Bottom of the lowest band, from local energies, in a face-centred cubic lattice with space group F432

A particle in the infinite continuum has H = −∇² + V, where

V = −8 C₁ + 4 C₂
C₁ = cos 3x cos y cos z + cyclic
C₂ = sin 5x sin 3y sin z − sin 5x sin y sin 3z + cyclic

Lengths are in units of a/2π and energies of (2πħ/a)²/2m, for a cube of side a. Reciprocal vectors G = (h, j, l) have integer entries that are all even or all odd, and |G|² = h² + j² + l². Bound the least energy E₀, which is measured from V's mean. “+ cyclic” adds the two images, under x → y → z → x, of all the terms before it in its sum.

Bounds are rounded outwards (lower ones down, upper ones up). Percentages come from the printed numbers.

Term by term V ≥ −(8×3 + 4×6) = −48, and subdividing the cell proves V ≥ v = −24.1. To improve on E₀ ≥ −24.1, write H = (∇ + ∇S)†·(∇ + ∇S) + ε, with S real and periodic. Here ε = V + ∇²S − |∇S|² is the local energy of exp(−S). The first term is nonnegative and annihilates exp(−S), so min ε ≤ E₀ ≤ max ε (Barta).

Build S from C₁. Each symmetrized wave C below has −∇²C = tC, so its coefficient in ∇Cᵢ·∇Cⱼ is that in CᵢCⱼ times (tᵢ + tⱼ − t)/2.

wave | t | size at most
C₁ | 11 | 3
C₂ | 35 | 6
C₃ = cos 2x + cos 2y + cos 2z | 4 | 3
C₄ = cos(2x + 2y) + cos(2x − 2y) + cyclic | 8 | 6
C₅ = cos 2x cos 2y cos 2z | 12 | 1
C₆ = cos 4x cos 2y + cos 4x cos 2z + cyclic | 20 | 6
C₇ = cos 4x cos 2y cos 2z + cyclic | 24 | 3
C₈ = cos(4x + 4y) + cos(4x − 4y) + cyclic | 32 | 6
C₉ = cos 6x + cos 6y + cos 6z | 36 | 3
C₁₀ = cos 4x cos 4y cos 2z + cyclic | 36 | 3
C₁₁ = cos 6x cos 2y + cos 6x cos 2z + cyclic | 40 | 6
C₁₂ = cos 6x cos 2y cos 2z + cyclic | 44 | 3

C₁² = 3/8 + (1/4) C₃ + (3/16) C₄ + (3/4) C₅ + (1/4) C₆ + (1/2) C₇ + (1/8) C₈ + (1/8) C₉ + (1/4) C₁₀ + (1/8) C₁₁ + (1/8) C₁₂, so |∇C₁|² = 33/8 + (9/4) C₃ + (21/16) C₄ + (15/4) C₅ + (1/4) C₆ − (1/2) C₇ − (5/8) C₈ − (7/8) C₉ − (7/4) C₁₀ − (9/8) C₁₁ − (11/8) C₁₂

For S = s₁C₁, ε has mean −4.125 s₁², and its terms include C₁ times −8 − 11 s₁ and C₂ times 4.

The coefficient −8/11 would make ∇²S cancel those terms of V. Tuned for a term-by-term estimate, S = −0.34 C₁ gives
ε = −0.47685 − 4.26 C₁ + 4 C₂ − 0.2601 C₃ − 0.151725 C₄ − 0.4335 C₅ − 0.0289 C₆ + 0.0578 C₇ + 0.07225 C₈ + 0.10115 C₉ + 0.2023 C₁₀ + 0.13005 C₁₁ + 0.15895 C₁₂.
The waves add up to at most 41.852 in size, so E₀ ≥ −42.33, which is no better than v.

At (0, 0, 0), ε ≈ −12.78, and subdivision proves −12.94 ≤ ε ≤ 12.8 everywhere.

Since min ε is concave in S, it can be maximized numerically, and then proved by subdivision. The listed waves join S in order of their terms' sizes in the last ε above. The shortfall is measured from the upper end of −6.437 ≤ E₀ ≤ −6.436, which Ritz's method and a Schur complement give in 454 fully symmetric functions (the ground state is positive, so it has that symmetry).

waves in S | rounded coefficient of C₁ | E₀ ≥ | relative shortfall | time
C₁ | −0.34 | −12.94 | 101% | 0.6 s
+ C₂, C₄ | −0.34 | −8.37 | 30% | 0.9 s
+ C₃, C₁₀, C₁₁ | −0.35 | −7.27 | 13% | 1.1 s

Add one wave to C₁ and optimize again, for six of the eleven others. C₂ with a rounded coefficient of 0.11 gives E₀ ≥ −8.96 (removing 61% of the shortfall), C₃ with 0.18 gives −12.76 (2.8%), C₄ with 0.10 gives −12.57 (5.7%), C₁₀ with 0.078 gives −12.28 (10%), C₁₁ with −0.023 gives −12.72 (3.4%) and C₁₂ with 0.042 gives −12.61 (5.1%).

Second-order perturbation theory gives −8²×(3/8)/11 − 4²×(3/4)/35 ≈ −2.525, which is provably too high, by about 61% of |E₀|.